Raising a lower bound a few operators at a time: the out-of-plane π and unpaired electrons of triplet cyanocarbene with its N–C2–C3 angle at 140°

Triplet cyanocarbene (C₂HN, SMILES N#C[CH], with its heavy atoms numbered from the left), with its N–C2–C3 angle set to 140°. It lies in the xy plane. Bond lengths in Å: N–C2 1.20; C2–C3 1.27. We keep 4 electrons in 4 localized ROHF/cc-pVDZ orbitals of the triplet, and freeze the other 16. Filled in the mean field: 1 = πz(N–C2). Half filled: 2 = pz(N) − pz(C3), 3 = p(N) − p(C3). Empty: 4 = πz*(N–C2–C3).

Let a_p and b_p remove an up and a down electron from orbital p, and E_pq = a_p†a_q + b_p†b_q. Then H = Σ h_pq E_pq + ½ Σ (pq|rs) (E_pq E_rs − δ_qr E_ps) is defined by these rounded integrals, with h_pq = h_qp and (pq|rs) = (qp|rs) = (rs|pq). Any others are set to zero. That can drop small repulsion integrals, apart from their mean field, which we add to h. With that and the rounding, this H is only a model of the active space. Energies are in millihartree.
h11 = −1641, h22 = −1419, h33 = −1452, h44 = −1180, h12 = 36, h14 = 36, h24 = −39
(11|11) = 479, (11|22) = 353, (11|33) = 338, (11|44) = 477, (22|22) = 451, (22|33) = 415, (22|44) = 380, (33|33) = 457, (33|44) = 362, (44|44) = 507
(12|12) = 86, (13|13) = 7, (14|14) = 114, (23|23) = 20, (24|24) = 85, (34|34) = 7
(11|12) = 56, (11|14) = −15, (11|24) = 64, (22|12) = −50, (22|14) = 12, (22|24) = −55, (33|12) = −41, (33|14) = 8, (33|24) = −46, (44|12) = 31, (44|14) = −35, (44|24) = 45
(12|14) = 47, (12|24) = 76, (13|23) = −4, (13|34) = 6, (14|24) = 26, (23|34) = −5

E₀ is the lowest energy of this finite-basis H for 4 electrons with total spin 1. ⟨H⟩ is linear in the moments γ_pq = ⟨E_pq⟩ and Γ(pq|rs) = ⟨E_pq E_rs⟩ − δ_qr γ_ps, the spin-free one- and two-electron reduced density matrices (RDMs). As H is real, we can take the state to be real, with γ_pq = γ_qp and Γ(pq|rs) = Γ(rs|pq) = Γ(qp|sr). Minimizing ⟨H⟩ over all values of the moments that meet a chosen set of necessary conditions is a semidefinite program, and gives a lower bound (the variational 2-RDM method, or bootstrap).

Our operators are the excitations E_pq, the triplet excitations M_pq = √6 b_p†a_q, the singlet pairs S_pq = b_q a_p + b_p a_q, the triplet pairs T_pq = √6 a_q a_p, the hole pairs S† and T†, and c_p = √2 a_p and c†. The square roots only clear fractions. Averaging a state over all directions of its spin leaves γ and Γ unchanged, so we always do so, for trial states too. Then γ and Γ determine the averages of our operators' products. Normal ordering gives
⟨E_pq†E_rs⟩ = δ_pr γ_qs + Γ(qp|rs)
⟨M_pq†M_rs⟩ = 3δ_pr γ_qs − Γ(qp|rs) − 2Γ(qs|rp)
⟨S_pq†S_rs⟩ = Γ(pr|qs) + Γ(ps|qr)
For holes, add 2δ_pq w_rs + 2δ_rs w_pq − δ_ps w_rq − δ_rq w_ps to each Γ(pq|rs), where w = δ − γ.

The N-representability conditions that we impose are:
- Sum rules, two for the number of electrons and one for the total spin: R = Σ γ_pp − 4, R_pq = Σ_r Γ(pq|rr) − 3γ_pq and V = Σ Γ(pq|qp) + 4 are zero.
- Box bounds: 0 ≤ γ_pp ≤ 2, 0 ≤ Γ(pp|qq) ≤ 4, and any other γ is within ±1 and Γ within ±2.
- ⟨A†A⟩ ≥ 0 for each single operator A above.
- The square O†O has ⟨O†O⟩ ≥ 0 for every real combination O of the operators in a chosen basis, so that their moment matrix ⟨A†B⟩ is positive semidefinite. It has a block for each type of operator, and the constant 1 counts as type E. Complete blocks give the P (S, T), Q (S†, T†) and G (E, M) conditions.

This H is small enough to diagonalize, so we do that first. To make a trial state, we take the main kets of the exact lowest state, and optimize and round their amplitudes. This trial state, which we don't normalize, gives an upper bound. In its kets, pq creates the singlet pair a_p†b_q† + a_q†b_p†, pp creates a_p†b_p†, and a lone p creates a_p†.
ψ = 50|11 2 3⟩ + 8|24 1 3⟩ − 6|44 2 3⟩ + 5|22 1 3⟩ + 4|14 2 3⟩ − 3|22 3 4⟩ − 2|11 3 4⟩ + |44 1 3⟩
Its energy is U ≈ −4026.057, and its correlation energy, counted from its first ket, is 36. The orbitals hold 1.92, 1.01, 1.00 and 0.07 electrons. By the gap we mean U minus the lower bound, and by a gain or loss a rise or fall of the lower bound. We also solve with complete blocks beforehand, and use that bound and E₀ to judge our progress and decide when to stop.

We start with the operators that act only within orbitals {1, 4}:
Block E: 1, E11, E14, E41, E44
Block M: M11, M14, M41, M44
Block S: S11, S14, S44
Block S†: S11†, S14†, S44†
Block T: T14
Block T†: T14†
Block c: c1, c4
Block c†: c1†, c4†
The bound is then −7298.

At each step we look for single operators or small groups that would rule out the current minimizer, and shortlist them, mainly by cheap estimates that use ψ. We try each candidate by solving again, and keep the one that raises the bound most per operator. Those that we show or work through are picked afterwards: the winner, and a sample that favours large gains and violations. Choices are made before rounding, and ties or very near ties are broken arbitrarily. Gains, losses and computed bounds follow from the rounded gaps, so a very small gain or loss shows as zero. Moments, matrix entries, weights and other diagnostics are each rounded from unrounded values, so they can disagree in the last digits, or show as zero when small. Numbers are computed in floating point unless they are called proved. Proved bounds are rounded outwards, and the windows between them come from the printed numbers, as do percentages. By the minimizer we mean the optimal moments, taken near their analytic centre if they aren't unique.

The dual solution is a certificate: it writes ⟨H⟩ as the bound plus nonnegative terms, such as weighted squares. A term's slack is its value in ψ, so the slacks add up to the gap and show where the bound, or ψ, falls short. In a tight certificate, an operator's square can therefore have a large weight only if the operator nearly annihilates ψ. A certificate's split into squares isn't unique, so squares that we quote in different places can come from different splits.

Step 1. The gap is 3272. We try 26 candidates, and show 11.
Terms with most slack, taking at most one from each block: 152(2 + Γ(12|42)) has 303; 136(2 − Γ(22|24)) has 268.
(a) The minimizer has Γ(11|12) = −2 (−0.10 in ψ; coefficient 112 in ⟨H⟩, counting every term with this moment), γ11 = 1.96, γ12 = 0, γ22 = 1, Γ(11|11) = 1.96, Γ(11|22) = 1.96 and Γ(12|21) = −1. For O = M11 − M12,
⟨O†O⟩ = [3γ11 − 3Γ(11|11)] + [3γ22 − 2Γ(11|22) − Γ(12|21)] − 2[3γ12 − 3Γ(11|12)] = 0.00 + 0.08 − 12.00 = −11.92, against 0.3 in ψ.
Adding M12 would constrain Γ(11|12), Γ(11|24), Γ(12|14), Γ(12|41) and 2 more, whose box-bound terms have slack 258 + 214 + 183 + 182 + 274 = 1111. It gains 1217.
(b) The minimizer has Γ(14|42) = −2 (0.02 in ψ; coefficient 52 in ⟨H⟩) and Γ(12|44) = −2 (−0.03 in ψ; coefficient 62 in ⟨H⟩). For A = S14, B = S24 and C = S12,
⟨A†A⟩ = Γ(11|44) + Γ(14|41) = 0.01
⟨A†B⟩ = Γ(12|44) + Γ(14|42) = −4, ⟨B†B⟩ = Γ(22|44) + Γ(24|42) = 0
⟨A†C⟩ = Γ(11|24) + Γ(12|41) = −4, ⟨B†C⟩ = Γ(12|24) + Γ(14|22) = −4, ⟨C†C⟩ = Γ(11|22) + Γ(12|21) = 0.96
So O = A + B + 0.9C has ⟨O†O⟩ = −22, against 0.5 in ψ.
Adding S12 and S24 would constrain Γ(12|24), Γ(11|12), Γ(11|24), Γ(12|14) and 6 more, whose box-bound terms have slack 265 + 258 + 214 + 183 + 705 = 1625. They gain 1182, and separately they gain 626 and 508.
(c) The minimizer has Γ(12|41) = −2 (−0.06 in ψ; coefficient 94 in ⟨H⟩), γ24 = 0, γ44 = 0.04 and Γ(14|41) = 0.01. For O = E12 + E14,
⟨O†O⟩ = [γ22 + Γ(12|21)] + [γ44 + Γ(14|41)] + 2[γ24 + Γ(12|41)] = 0.00 + 0.05 − 4.00 = −3.95, against 0.14 in ψ.
Adding E12 would constrain Γ(11|12), Γ(12|14), Γ(12|41) and Γ(12|44), whose box-bound terms have slack 258 + 183 + 182 + 170 = 793. It gains 1023.
Gains from other candidates: E12 and E24 → 2338; E21 and E24 → 2113; E24 → 993; M24 → 749; S22 → 617; S22 and S33 → 709; S24 → 508; S12† and S24† → 1416.
We keep M12, which moves an electron from pz(N) − pz(C3) to πz(N–C2) and flips its spin. Since M12 puts an electron into the nearly full πz(N–C2), it nearly annihilates ψ, and its square averages to only 0.11 there. The new certificate has M12 in the square of M12 − 0.55 M14 − 0.35 M11 − 0.14 M44 + …, with weight 92, and its cross terms with M12 supply all of the coefficient 52 of Γ(14|42) in ⟨H⟩.

Step 2. The gap is 2055. We try 30 candidates, and show 12.
Slack in each block or other part of the certificate, leaving out any that rounds to zero: box bounds 1955, single operators 20, E 1, M 38, S 25, S† 15, T 1.
(a) The minimizer has Γ(12|42) = −2 (0.00 in ψ; coefficient 152 in ⟨H⟩), γ11 = 1.71, γ22 = 1, γ44 = 0.29, Γ(11|44) = 0.03, Γ(14|41) = 0.03 and Γ(22|22) = 0. For O = S14† + S22†,
⟨O†O⟩ = [2 − γ11 − γ44 + Γ(11|44) + Γ(14|41)] + [4 − 4γ22 + 2Γ(22|22)] + 4Γ(12|42) = 0.06 + 0.00 − 8.00 = −7.94, against less than 0.01 in ψ.
Adding S22† would constrain Γ(12|42), Γ(12|12) and Γ(24|24), whose box-bound terms have slack 303 + 172 + 170 = 645. It gains 583.
(b) The minimizer has Γ(24|44) = −2 (0.01 in ψ; coefficient 90 in ⟨H⟩), γ24 = 0.39, Γ(22|44) = 0.58, Γ(24|42) = −0.29 and Γ(44|44) = 0.26. For O = M44 − 0.9 M42,
⟨O†O⟩ = [3γ44 − 3Γ(44|44)] + 0.81[3γ22 − 2Γ(22|44) − Γ(24|42)] − 1.8[3γ24 − 3Γ(24|44)] = 0.09 + 1.73 − 12.91 = −11.09, against 2.1 in ψ.
Adding M42 would constrain Γ(24|44), Γ(12|24), Γ(12|44), Γ(14|24) and 3 more, whose box-bound terms have slack 334 + 265 + 233 + 104 + 50 = 986. It gains 309.
(c) For O = M24 − M44,
⟨O†O⟩ = [3γ44 − 2Γ(22|44) − Γ(24|42)] + [3γ44 − 3Γ(44|44)] + 6Γ(24|44) = 0.00 + 0.09 − 12.00 = −11.91, against 0.3 in ψ.
Adding M24 would constrain Γ(24|44), Γ(12|42), Γ(12|44), Γ(14|24) and Γ(12|41), whose box-bound terms have slack 334 + 303 + 233 + 104 + 16 = 990. It gains 777.
Gains from other candidates: E12 → 292; E21 → 257; E24 → 573; E42 → 311; M21 → 182; S22 → 611; S33 → 52; S33† → 51; T12 → 11.
We keep M24, which moves an electron from πz*(N–C2–C3) to pz(N) − pz(C3) and flips its spin. Since M24 takes an electron from the nearly empty πz*(N–C2–C3), it nearly annihilates ψ, and its square averages to only 0.065 there. The new certificate has M24 in the square of M24 − 0.49 M14 − 0.35 M44 − 0.29 M12 + …, with weight 87, and its cross terms with M24 supply all of the coefficient 152 of Γ(12|42) in ⟨H⟩.

Step 3. The gap is 1278. We try 28 candidates, and show 12.
Terms with most slack: 152(2 + Γ(12|24)) has 265; 86(2 + Γ(12|12)) has 172; 85(2 + Γ(24|24)) has 170.
(a) The minimizer has Γ(12|12) = −2 (0.00 in ψ; coefficient 86 in ⟨H⟩), Γ(24|24) = −2 (0.00 in ψ; coefficient 85 in ⟨H⟩), Γ(14|14) = −0.99 (−0.22 in ψ; coefficient 114 in ⟨H⟩), Γ(11|11) = 0.99, Γ(22|22) = 1 and Γ(44|44) = 0.99. For O = S22 + 0.8 S11 + 0.8 S44,
⟨O†O⟩ = 2Γ(22|22) + 1.28Γ(11|11) + 1.28Γ(44|44) + 3.2Γ(12|12) + 3.2Γ(24|24) + 2.56Γ(14|14) = 2.00 + 1.27 + 1.27 − 6.40 − 6.40 − 2.53 = −10.79, against 1.9 in ψ.
Adding S22 would constrain Γ(12|12) and Γ(24|24), whose box-bound terms have slack 172 + 170 = 342. It gains 458.
(b) The minimizer has Γ(13|43) = −2 (0.00 in ψ; coefficient 12 in ⟨H⟩), Γ(11|44) = 0.01, Γ(14|41) = 0.01 and Γ(33|33) = 0. For O = S14 + S33,
⟨O†O⟩ = [Γ(11|44) + Γ(14|41)] + 2Γ(33|33) + 4Γ(13|43) = 0.02 + 0.00 − 8.00 = −7.98, against less than 0.01 in ψ.
Adding S33 would constrain Γ(13|43), Γ(13|13) and Γ(34|34), whose box-bound terms have slack 24 + 14 + 14 = 52. It gains 52.
(c) The minimizer has γ24 = 1 (0.07 in ψ; coefficient −78 in ⟨H⟩), Γ(24|42) = −1 (0.00 in ψ; coefficient 85 in ⟨H⟩) and γ44 = 1. For O = E24 − 0.6,
⟨O†O⟩ = [γ44 + Γ(24|42)] + 0.36 − 1.2γ24 = 0.00 + 0.36 − 1.20 = −0.84, against 0.34 in ψ.
Adding E24 would constrain γ24, whose box-bound term has slack 7. It gains 203.
Gains from other candidates: E22 → 19; M22 → 160; S22, S24 and S33 → 664; S24 → 231; S12†, S22† and S33† → 641; S22† → 421; T12† → 60; c2 → 5; c2† → 5.
We keep S22, which takes a singlet pair from pz(N) − pz(C3).

Step 4. The gap is 820. We try 29 candidates, and show 12.
Terms with most slack: 152(2 + Γ(12|24)) has 265; the square of S44 + 0.85 S11 + 0.64 S14 + 0.46 S22 with weight 56 has 114.
(a) The minimizer has Γ(12|22) = 2 (−0.11 in ψ; coefficient −100 in ⟨H⟩) and Γ(12|24) = −2 (−0.26 in ψ; coefficient 152 in ⟨H⟩). For A = M22, B = M12 and C = M14,
⟨A†A⟩ = 3γ22 − 3Γ(22|22) = 0
⟨A†B⟩ = −3Γ(12|22) = −6, ⟨B†B⟩ = 3γ22 − 2Γ(11|22) − Γ(12|21) = 2.02
⟨A†C⟩ = −2Γ(12|24) − Γ(14|22) = 5.95, ⟨B†C⟩ = 3γ24 − 2Γ(11|24) − Γ(12|41) = 1.93, ⟨C†C⟩ = 3γ44 − 2Γ(11|44) − Γ(14|41) = 2.02
So O = A + 0.7B − 0.7C has ⟨O†O⟩ = −17, against 2.8 in ψ.
Adding M22 would constrain Γ(12|24), Γ(22|24), Γ(12|22) and γ24, whose box-bound terms have slack 265 + 35 + 17 + 7 = 324. It gains 182.
(b) The minimizer has Γ(12|22) = 2 (−0.11 in ψ; coefficient −100 in ⟨H⟩) and Γ(13|23) = 2 (0.00 in ψ; coefficient −8 in ⟨H⟩). For A = S12†, B = S22† and C = S33†,
⟨A†A⟩ = 2 − γ11 − γ22 + Γ(11|22) + Γ(12|21) = 0
⟨A†B⟩ = −2γ12 + 2Γ(12|22) = 5.44, ⟨B†B⟩ = 4 − 4γ22 + 2Γ(22|22) = 1.66
⟨A†C⟩ = 2Γ(13|23) = 4, ⟨B†C⟩ = 2Γ(23|23) = −4, ⟨C†C⟩ = 4 − 4γ33 + 2Γ(33|33) = 0.78
So O = A − 0.9B − 0.8C has ⟨O†O⟩ = −20, against less than 0.1 in ψ.
Adding S12†, S22† and S33† would constrain Γ(23|23), Γ(13|43), Γ(12|22), Γ(13|23) and 3 more, whose box-bound terms have slack 40 + 24 + 17 + 16 + 35 = 132. They gain 238, and separately they gain 87, 8 and 49.
(c) The minimizer has Γ(13|43) = −2 (0.00 in ψ; coefficient 12 in ⟨H⟩), Γ(11|44) = 0.18, Γ(14|41) = 0.11 and Γ(33|33) = 0. For O = S14 + S33,
⟨O†O⟩ = [Γ(11|44) + Γ(14|41)] + 2Γ(33|33) + 4Γ(13|43) = 0.29 + 0.00 − 8.00 = −7.71, against less than 0.01 in ψ.
Adding S33 would constrain Γ(23|23), Γ(13|43), Γ(13|13) and Γ(34|34), whose box-bound terms have slack 40 + 24 + 14 + 14 = 92. It gains 91.
Gains from other candidates: E13, E32 and E34 → 65; E21 → 50; E24 → 124; M33 → 43; S12, S24 and S33 → 315; S24† → 66; T24 → 29; T12† → 42; c2† → 4.
We keep M22, which flips the spin in pz(N) − pz(C3). The new certificate has M22 in the square of M22 − 0.9 M14 − 0.66 M44 − 0.51 M11 + …, with weight 36, and its cross terms with M22 supply 73 of the coefficient 86 of Γ(12|21) in ⟨H⟩.

Step 5. The gap is 638. We try 27 candidates.
The off-diagonal moments that lower the minimizer's energy most, relative to ψ, are Γ(12|24) = −1.87 (−0.26 in ψ; coefficient 152 in ⟨H⟩), Γ(24|33) = 1.86 (0.07 in ψ; coefficient −92 in ⟨H⟩) and Γ(11|12) = −1.21 (−0.10 in ψ; coefficient 112 in ⟨H⟩).
As a check, we then solve for each operator not yet in block E, with these gains: E12 → 85; E13 → 0; E21 → 59; E22 → 122; E23 → 0; E24 → 123; E31 → 0; E32 → 0; E33 → 122; E34 → 0; E42 → 49; E43 → 0.
And for each not yet in block M: M13 → 0; M21 → 94; M23 → 0; M31 → 0; M32 → 0; M33 → 78; M34 → 0; M42 → 111; M43 → 0.
And for each not yet in block S: S12 → 56; S13 → 0; S23 → 0; S24 → 48; S33 → 91; S34 → 0.
And for each not yet in block S†: S12† → 67; S13† → 0; S22† → 6; S23† → 0; S24† → 72; S33† → 50; S34† → 0.
And for each not yet in block T: T12 → 0; T13 → 0; T23 → 0; T24 → 3; T34 → 0.
And for each not yet in block T†: T12† → 8; T13† → 0; T23† → 0; T24† → 2; T34† → 0.
The best of these is also the best of our candidates. We keep E24, which moves an electron from πz*(N–C2–C3) to pz(N) − pz(C3).

In tables, O combines the new operators, and perhaps some already in the basis, so that its square has a negative average at the minimizer.

Step 6. The gap is 515. We try 26 candidates, and show 8.
add | O | ⟨O†O⟩ | in ψ | gain
E21 | E21 + 0.9 E24 | −2.3 | 0.60 | 165
E22 | E14 − 0.8 E22 + 0.7 E41 | −3.4 | 1.3 | 125
E33 | E14 + 0.9 E33 | −2.2 | 0.85 | 125
M33 | M33 − 0.9 M14 + 0.7 M24 | −14 | 2.9 | 70
S33 | S14 + S33 | −8.0 | <0.01 | 92
S12† | S12† + 0.9 S11† | −0.84 | 0.18 | 37
S33† | S11† + 0.9 S33† | −6.4 | 0.07 | 47
T24† | T14† − T24† | −3.2 | 2.3 | 10
We keep E21, which moves an electron from πz(N–C2) to pz(N) − pz(C3).

Step 7. The gap is 350. We try 24 candidates, and show 8.
Slack by part: box bounds 188, single operators 10, E 61, M 40, S 49, S† 2.
Terms with most slack: the square of S22 + 0.93 S44 + 0.77 S11 + 0.36 S14 with weight 29 has 49; the square of E21 + 0.94 E24 + 0.5 E44 + 0.24 E41 + … with weight 71 has 46; 20(2 + Γ(23|23)) has 40.
Off the diagonal, the energy is lowered most by Γ(11|12) = −1.06 (−0.10 in ψ; coefficient 112 in ⟨H⟩), Γ(12|12) = −0.94 (0.00 in ψ; coefficient 86 in ⟨H⟩), Γ(12|24) = −0.67 (−0.26 in ψ; coefficient 152 in ⟨H⟩) and γ12 = −0.80 (−0.12 in ψ; coefficient 72 in ⟨H⟩).
add | O | ⟨O†O⟩ | in ψ | gain
E12 | E12 + 0.7 E21 + 0.6 E11 | −2.8 | 1.6 | 125
E23, E32, E34 | E32 − E34 + 0.9 E23 | −11 | <0.1 | 77
M13, M23, M34 | M34 − 0.7 M13 + 0.6 M23 | −14 | 0.7 | 40
M33 | M14 − M33 − 0.8 M24 | −14 | 2.9 | 58
M42 | M12 + 0.9 M22 + 0.9 M42 | −3.4 | 5.7 | 22
S33 | S14 + S33 | −7.8 | <0.01 | 91
S33† | S11† + S33† | −7.9 | 0.07 | 51
T24† | T14† − 0.8 T24† | −1.1 | 1.4 | 16
We keep E12, which moves an electron from pz(N) − pz(C3) to πz(N–C2). The new certificate has E12 in the square of E12 + 0.83 E24 + 0.3 E21 − 1.22 + …, with weight 114, and its cross terms with E12 supply 68 of the coefficient 86 of Γ(12|12) in ⟨H⟩.

Step 8. The gap is 224.6. We try 23 candidates, and show 10.
Slack by part: box bounds 187, single operators 5, E 21, M 8, S 3, S† 1.
Terms with most slack: 20(2 + Γ(23|23)) has 40; 12(2 + Γ(13|43)) has 24; 12(2 + Γ(13|34)) has 23.
(a) The minimizer has Γ(13|43) = −2 (0.00 in ψ; coefficient 12 in ⟨H⟩), Γ(11|44) = 0.12, Γ(14|41) = −0.08 and Γ(33|33) = 0. For O = S14 + S33,
⟨O†O⟩ = [Γ(11|44) + Γ(14|41)] + 2Γ(33|33) + 4Γ(13|43) = 0.04 + 0.00 − 8.00 = −7.96, against less than 0.01 in ψ.
Adding S33 would constrain Γ(23|23), Γ(13|43), Γ(13|13) and Γ(34|34), whose box-bound terms have slack 40 + 24 + 14 + 14 = 92. It gains 91.7.
(b) The minimizer has γ11 = 1.85, γ33 = 1 and γ44 = 0.15. For O = S14† + S33†,
⟨O†O⟩ = [2 − γ11 − γ44 + Γ(11|44) + Γ(14|41)] + [4 − 4γ33 + 2Γ(33|33)] + 4Γ(13|43) = 0.04 + 0.00 − 8.00 = −7.96, against 0.01 in ψ.
Adding S33† would constrain Γ(13|43), Γ(13|13) and Γ(34|34), whose box-bound terms have slack 24 + 14 + 14 = 52. It gains 51.8.
(c) The minimizer has Γ(13|34) = −2 (−0.09 in ψ; coefficient 12 in ⟨H⟩) and Γ(23|34) = 2 (−0.05 in ψ; coefficient −10 in ⟨H⟩). For A = M33, B = M14 and C = M24,
⟨A†A⟩ = 3γ33 − 3Γ(33|33) = 3
⟨A†B⟩ = −2Γ(13|34) − Γ(14|33) = 4.47, ⟨B†B⟩ = 3γ44 − 2Γ(11|44) − Γ(14|41) = 0.32
⟨A†C⟩ = −2Γ(23|34) − Γ(24|33) = −3.92, ⟨B†C⟩ = −2Γ(12|44) − Γ(14|42) = 0.00, ⟨C†C⟩ = 3γ44 − 2Γ(22|44) − Γ(24|42) = 0.23
So O = A − 0.9B + 0.8C has ⟨O†O⟩ = −11, against 2.9 in ψ.
Adding M33 would constrain Γ(13|34), Γ(23|34) and Γ(13|32), whose box-bound terms have slack 23 + 21 + 16 = 60. It gains 55.9.
Gains from other candidates: E22 → 12.6; E23, E32 and E34 → 82.6; M13, M23 and M34 → 40.1; M13 and M34 → 22.8; M21 → 6.6; M42 → 4.3; S24 → 7.6.
We keep S33, which takes a singlet pair from p(N) − p(C3). The new certificate has S33 in the square of S33 + 0.14 S22 + 0.08 S14 + 0.05 S11 + …, with weight 35, and its cross terms with S33 supply all of the coefficient 20 of Γ(23|23) in ⟨H⟩.

Step 9. The gap is 132.9. We try 22 candidates, and show 8.
Slack by part: box bounds 95, single operators 5, E 21, M 8, S 3, S† 1.
Terms with most slack: 12(2 + Γ(13|34)) has 23; 10(2 − Γ(23|34)) has 21.
(a) The minimizer has Γ(23|43) = 2 (0.00 in ψ; coefficient −10 in ⟨H⟩), Γ(22|44) = 0.08, Γ(24|42) = 0.08 and Γ(33|33) = 0.00. For O = S24 − S33,
⟨O†O⟩ = [Γ(22|44) + Γ(24|42)] + 2Γ(33|33) − 4Γ(23|43) = 0.16 + 0.00 − 8.00 = −7.84, against 0.07 in ψ.
Adding S24 would constrain Γ(23|43), whose box-bound term has slack 20. It gains 27.5.
(b) The minimizer has Γ(13|34) = −2 (−0.09 in ψ; coefficient 12 in ⟨H⟩) and Γ(23|34) = 2 (−0.05 in ψ; coefficient −10 in ⟨H⟩). For A = M33, B = M14 and C = M24,
⟨A†A⟩ = 3γ33 − 3Γ(33|33) = 2.99
⟨A†B⟩ = −2Γ(13|34) − Γ(14|33) = 4.48, ⟨B†B⟩ = 3γ44 − 2Γ(11|44) − Γ(14|41) = 0.32
⟨A†C⟩ = −2Γ(23|34) − Γ(24|33) = −3.93, ⟨B†C⟩ = −2Γ(12|44) − Γ(14|42) = 0.01, ⟨C†C⟩ = 3γ44 − 2Γ(22|44) − Γ(24|42) = 0.23
So O = A − 0.9B + 0.8C has ⟨O†O⟩ = −11, against 2.9 in ψ.
Adding M33 would constrain Γ(13|34), Γ(23|34) and Γ(13|32), whose box-bound terms have slack 23 + 21 + 16 = 60. It gains 55.9.
(c) The minimizer has Γ(13|23) = 2 (0.00 in ψ; coefficient −8 in ⟨H⟩), Γ(11|22) = 1.79 and Γ(12|21) = −0.86. For O = S33 − 0.9 S12,
⟨O†O⟩ = 2Γ(33|33) + 0.81[Γ(11|22) + Γ(12|21)] − 3.6Γ(13|23) = 0.00 + 0.75 − 7.20 = −6.45, against 0.81 in ψ.
Adding S12 would constrain Γ(13|23), whose box-bound term has slack 16. It gains 17.7.
Gains from other candidates: E13 and E23 → 16.0; E13, E32 and E43 → 58.5; E22 → 12.3; S12†, S24† and S33† → 44.8; S12† and S33† → 22.9.
We keep M33, which flips the spin in p(N) − p(C3).

Step 10. The gap is 77.0. We try 22 candidates, and show 9.
Slack by part: box bounds 36, single operators 3, E 23, M 12, S 3.
Off the diagonal, the energy is lowered most by Γ(22|24) = 0.46 (0.03 in ψ; coefficient −110 in ⟨H⟩), Γ(12|24) = −0.48 (−0.26 in ψ; coefficient 152 in ⟨H⟩), Γ(11|12) = −0.36 (−0.10 in ψ; coefficient 112 in ⟨H⟩) and Γ(12|41) = −0.31 (−0.06 in ψ; coefficient 94 in ⟨H⟩).
add | O | ⟨O†O⟩ | in ψ | gain
E22 | E24 − 0.9 E22 + 0.3 E11 | −0.54 | 0.091 | 10.3
E23, E34 | E23 − E34 | −4.0 | 0.05 | 20.0
M21 | M11 − 0.4 M21 | −0.21 | 0.34 | 5.4
M23, M34 | M34 + 0.9 M23 | −8.9 | 1.7 | 17.4
S12 | S33 − 0.9 S12 | −6.4 | 0.81 | 19.7
S24 | S24 − S33 | −7.8 | 0.07 | 29.5
S12†, S33† | S12† − S33† | −7.9 | 0.07 | 22.9
S24†, S33† | S33† − 0.9 S24† | −6.4 | 0.80 | 24.9
S33† | S33† + 0.6 S11† | −0.12 | 0.024 | 0.2
We keep S24, which takes a singlet pair from pz(N) − pz(C3) and πz*(N–C2–C3).

Steps 11 to 20, showing only what we keep:
step | gap | add | O | ⟨O†O⟩ | in ψ | gain
11 | 47.5 | S12 | S33 − 0.9 S12 | −6.4 | 0.81 | 17.4
12 | 30.1 | E42 | E12 + 0.4 E42 | −0.16 | 0.040 | 11.2
13 | 18.86 | E22 | E12 − 0.9 E22 + 0.5 E11 | −0.42 | 0.11 | 7.16
14 | 11.70 | M21 | M14 + 0.4 M12 − 0.2 M21 − 0.2 M22 − 0.17 M41 | −0.053 | 0.093 | 1.70
15 | 10.00 | S22† | S22† + 0.9 S11† | −0.15 | 0.078 | 1.62
16 | 8.38 | S24† | S11† + 0.7 S22† + 0.2 S24† + 0.16 S44† | −0.022 | 0.0055 | 0.67
17 | 7.71 | S23, S34 | S23 − S34 | −0.33 | 0.022 | 1.06
18 | 6.65 | S33† | S33† + 0.8 S11† | −0.37 | 0.043 | 0.73
19 | 5.92 | E13, E23 | E13 − E23 | −0.43 | 0.020 | 1.17
20 | 4.75 | S13 | S34 + 0.2 S13 | −0.022 | 0.024 | 0.61

With 22 operators added, the bound is −4030.20 and the gap is 4.14. We stop here, because little is left to gain in this way.

If a square averages to −v at the minimizer, forcing it up to zero should raise the bound by about kv²/2, where k is its stiffness. A new operator often gains more than that, since it allows other squares too. One extra solve gives the stiffness of every square: 1/k = gᵀ(∇²Φ)⁻¹g, where g is the gradient of that average with respect to the independent moments, and Φ = −μ Σ log det is the interior-point solver's barrier, summed over the blocks and scalar inequalities, at the central path's point with μ = gap/200. These estimates can be a poor guide, so we leave them out at steps where box bounds account for much of the gap, and out of a step's table, or its set of worked examples, if that has an estimate far above the gap.

To judge what completing one block would gain, we can add up kv²/2 over the negative eigenvectors that it would have at the last minimizer:
block | lowest eigenvalue | Σ kv²/2 | gain
E | −0.029 | 0.20 | 0.43
M | −0.00043 | <0.01 | 0.01
S† | −0.040 | 0.39 | 0.48
T | 0.0056 | 0 | 0.00
T† | 0.025 | 0 | 0.00
Completing every block, which gives all of P, Q and G, would leave a gap of 3.60. Adding the T1 and T2 conditions as well, ⟨O†O + OO†⟩ ≥ 0 for every cubic O, would leave 0.377.

To see which of the first 18 choices still matter, we take each out of the final basis in turn:
operators | gain when added | loss if removed now
M12 | 1217 | 0.23
M24 | 777 | 0.00
S22 | 458 | 2.62
M22 | 182 | 4.59
E24 | 123 | 11.68
E21 | 165 | 4.16
E12 | 125 | 23.49
S33 | 91.7 | 17.08
M33 | 55.9 | 0.19
S24 | 29.5 | 0.97
S12 | 17.4 | 16.54
E42 | 11.2 | 10.07
E22 | 7.16 | 0.90
M21 | 1.70 | 1.60
S22† | 1.62 | 3.31
S24† | 0.67 | 0.52
S23, S34 | 1.06 | 2.25
S33† | 0.73 | 0.74

For a proof in whole numbers, we take the conditions that we chose, and leave out operators or split blocks wherever that loses little. We then search for whole numbers near their sum-of-squares certificate for 40⟨H⟩, by lattice reduction and simulated annealing, having found nothing good enough for 10⟨H⟩ or 20⟨H⟩. Each Gram matrix Z below is given by its lower triangle. It is positive semidefinite, since in Gaussian elimination no pivot is negative, and a zero pivot has only zeros beside it, and so Σ Z_AB ⟨A†B⟩ ≥ 0.

1: 20434
E12: −6591 4363
E11: −9293 3380 4309
E44: −9197 3188 4240 4188
E24: −6438 4049 3297 3127 3877
E14: −1293 1920 833 714 1726 1133
E22: −2269 128 893 922 115 −238 489
E42: −1465 1025 760 713 946 467 15 242
E21: −1150 908 616 572 850 438 −20 215 197
E41: −430 474 251 224 433 260 −39 114 106 61
Pivots: 20434, 2237, 17, 4.7, 50, 27, 0.49, 0.13, 0.17, 0.14

E13: 517
E23: −298 438
Pivots: 517, 266

M14: 4192
M22: −624 93
M41: −564 84 76
M44: −476 71 64 63
M12: −327 48 44 34 32
M21: −282 42 38 32 22 19
M33: −60 9 8 7 4 4 1
Pivots: 4192, 0.11, 0.1, 8.7, 1.3, 0, 0

S14: 7686
S44: −1742 634
S24: −445 −225 623
S33: 303 55 −149 505
S22: 1 304 −492 1 483
S12: −435 70 85 −80 −26 39
S11: −289 91 −13 −4 32 15 14
Pivots: 7686, 239, 153, 420, 12, 0.33, 0.04

S23: 1506
S34: −200 1416
S13: 154 136 34
Pivots: 1506, 1389, 0.64

S14†: 1056
S22†: −613 476
S33†: −183 199 427
S11†: −619 407 74 415
S24†: −223 147 49 140 50
S44†: −111 73 15 73 25 13
Pivots: 1056, 120, 324, 18, 0.17, 0.09

Single squares, with |O|² = O†O: 837|S13†|²
Sum rules: −33447 R + 4967 R11 − 3572 R12 + 264 R14 + 7430 R22 − 3280 R24 + 7682 R33 + 5388 R44 − 554 V
Subtract the averages of all these from 40⟨H⟩. For example, these coefficients of 40⟨H⟩ split as follows:
Γ(11|12): 4480 = 7992 (E) + 60 (S) − 3572 (sum rules)
Γ(11|24): 5120 = 8114 (E) + 1156 (M) − 870 (S) − 3280 (sum rules)
Γ(12|21): 3440 = 4560 (E) − 51 (M) + 39 (S) − 1108 (sum rules)
Γ(12|22): −4000 = 216 (E) − 540 (M) − 104 (S) − 3572 (sum rules)
Γ(12|24): 6080 = 3750 (E) + 2160 (M) + 170 (S)
Γ(14|14): 4560 = 520 (E) + 3384 (M) + 364 (S) + 292 (S†)
Γ(23|32): 800 = 438 (E) − 36 (M) + 1506 (S) − 1108 (sum rules)
The remainder is −161216 − 5γ11 + 39Γ(11|44) + 16Γ(22|22) + 7Γ(22|44) + 151Γ(33|33) + 8Γ(33|44) + 13Γ(44|44), which by the box bounds is at least −161226.
So E₀ ≥ −161226/40. The computed bound was −4030.20, so this shorter proof gives up 0.45.

With the trial state, we have proved −4030.65 ≤ E₀ ≤ −4026.05, a window of 4.60, or 13% of ψ's correlation energy. Our earlier diagonalization gave E₀ ≈ −4026.43, so the lower bound is off by 4.22 and the upper by 0.38.